A waveguide of width 2 with three bulges

x | 0 | 1 | 2 | 5 | 11 | 17 | 18 | 24 | 30 | 31 | 32
ceiling | 2 | 0 | 2 | 0 | −2 | 0 | −1 | −2 | −3 | −5 | −7
floor | 0 | −1 | −2 | −4 | −3 | −4 | −5 | −4 | −6 | −7 | −9

Two hard walls run straight between these heights, and level beyond them. Bound the eigenvalues λₙ of −∇² below the continuum.

Bounds are rounded outwards (lower ones down, upper ones up), and all levels with the potential V are rounded down. Gaps and percentages come from the printed numbers.

The continuum's edge is π²/4 = 2.467401. A cross-section of width w costs at least V = π²/w², so the lowest level of −f″ + Vf is a lower bound. Trial states f(x) times the local transverse ground state instead see W = V + (π²(a² + ab + b²)/3 + (a − b)²/4)/w², where a and b are the floor's and ceiling's slopes. So every level of −f″ + Wf is an upper bound (Born–Huang).

x | w | a, b | Ww²
0 to 1 | 2 to 1 | −1, −2 | 10π²/3 + 1/4 = 33.15
1 to 2 | 1 to 4 | −1, 2 | 2π² + 9/4 = 21.99
2 to 5 | 4 | −2/3, −2/3 | 13π²/9 = 14.26
5 to 11 | 4 to 1 | 1/6, −1/3 | 37π²/36 + 1/16 = 10.21
11 to 17 | 1 to 4 | −1/6, 1/3 | 37π²/36 + 1/16 = 10.21
17 to 18 | 4 | −1, −1 | 2π² = 19.74
18 to 24 | 4 to 2 | 1/6, −1/6 | 109π²/108 + 1/36 = 9.989
24 to 30 | 2 to 3 | −1/3, −1/6 | 115π²/108 + 1/144 = 10.52
30 to 31 | 3 to 2 | −1, −2 | 10π²/3 + 1/4 = 33.15
31 to 32 | 2 | −2, −2 | 5π² = 49.35

At the energy edge − κ², the solution that decays on the left starts with f′/f = κ. By Sturm, a level lies lower exactly if f has a node or ends with f′/f < −κ. In unit steps, integrate with each step's least V at κ = 1.3, and with its largest W at κ = 1.1. The integration carries unrounded values.

to x | w there | least V | f′/f | largest W | f′/f
1 | 1 | 2.467 | 1.300 | 33.149 | 5.6
2 | 4 | 0.617 | 0.476 | 21.989 | 4.6
3 | 4 | 0.617 | 0.204 | 0.891 | 0.666
4 | 4 | 0.617 | 0.028 | 0.891 | 0.140
5 | 4 | 0.617 | −0.138 | 0.891 | −0.240
6 | 7/2 | 0.617 | −0.360 | 0.833 | −1.024
7 | 3 | 0.806 | −0.515 | 1.134 | node
8 | 5/2 | 1.097 | −0.425 | 1.633 | –
9 | 2 | 1.579 | 0.325 | 2.552 | –
10 | 3/2 | 2.467 | 1.189 | 4.536 | –
11 | 1 | 4.386 | 1.880 | 10.206 | –
12 | 3/2 | 4.386 | 1.899 | 10.206 | –
13 | 2 | 2.467 | 1.337 | 4.536 | –
14 | 5/2 | 1.579 | 0.956 | 2.552 | –
15 | 3 | 1.097 | 0.667 | 1.633 | –
16 | 7/2 | 0.806 | 0.419 | 1.134 | –
17 | 4 | 0.617 | 0.173 | 0.833 | –
18 | 4 | 0.617 | 0.002 | 1.234 | –
19 | 11/3 | 0.617 | −0.167 | 0.743 | –
20 | 10/3 | 0.734 | −0.254 | 0.899 | –
21 | 3 | 0.888 | −0.195 | 1.110 | –
22 | 8/3 | 1.097 | 0.115 | 1.405 | –
23 | 7/3 | 1.388 | 0.571 | 1.835 | –
24 | 2 | 1.813 | 0.945 | 2.497 | –
25 | 13/6 | 2.102 | 1.129 | 2.629 | –
26 | 7/3 | 1.813 | 1.031 | 2.240 | –
27 | 5/2 | 1.579 | 0.917 | 1.932 | –
28 | 8/3 | 1.388 | 0.808 | 1.683 | –
29 | 17/6 | 1.229 | 0.705 | 1.479 | –
30 | 3 | 1.097 | 0.607 | 1.310 | –
31 | 2 | 1.097 | 0.578 | 8.287 | –
32 | 2 | 2.467 | 1.228 | 12.337 | –

The first ends above −1.3 with no node, so no level is below 0.7774. The second has a node, so λ₁ ≤ 1.258. These and finer steps give these levels, where with V only the first is a bound:

step | levels with V | with W
1 | 0.7852, 0.8008, 1.208, 1.235, 1.431, 1.631, 1.824, 1.951, 2.114, 2.4489, 2.4572 | 1.096, 1.157, 1.516, 1.895, 1.929, 2.037
1/4 | 0.8359, 0.8415, 1.290, 1.389, 1.518, 1.740, 2.076, 2.078, 2.245 | 1.027, 1.071, 1.400, 1.692, 1.819, 1.898, 2.3766
1/32 | 0.8518, 0.8554, 1.317, 1.435, 1.547, 1.775, 2.116, 2.154, 2.288 | 1.009, 1.053, 1.370, 1.649, 1.791, 1.862, 2.331, 2.4075

Cutting off a lead 1.5 widths down with a Robin wall of coefficient κ leaves a tail that costs at least its threshold minus κ². So λₙ is at least the smaller of that and the cut region's n-th level, which finite elements bound by Lehmann–Goerisch. The same functions, with tails that decay at the rate κ, give upper bounds. Binding is the edge minus the upper bound.

n | κ | lower | upper | binding/edge | gap/binding
1 | 1.234 | 0.944290 | 0.944296 | 61.7% | 0.00039%
2 | 1.207 | 1.00925 | 1.00927 | 59.1% | 0.0014%
3 | 1.065 | 1.33084 | 1.33085 | 46.1% | 0.00088%
4 | 0.9704 | 1.52533 | 1.52537 | 38.2% | 0.0042%
5 | 0.8353 | 1.76945 | 1.76946 | 28.3% | 0.0014%
6 | 0.8071 | 1.81571 | 1.81572 | 26.4% | 0.0015%
7 | 0.5187 | 2.19810 | 2.19818 | 10.9% | 0.030%
8 | 0.4478 | 2.26682 | 2.26683 | 8.13% | 0.0050%

Neumann cuts at x = 0 and 32 leave level 9 at or above 2.470, so exactly eight levels lie below the edge. Of the binding energies of the first eight, in steps of 1/32, V gives 106%, 111%, 101%, 110%, 132%, 106%, 131% and 156%, and W gives 96%, 97%, 97%, 87%, 97%, 93%, 51% and 30%. The stepped V also has one spurious level.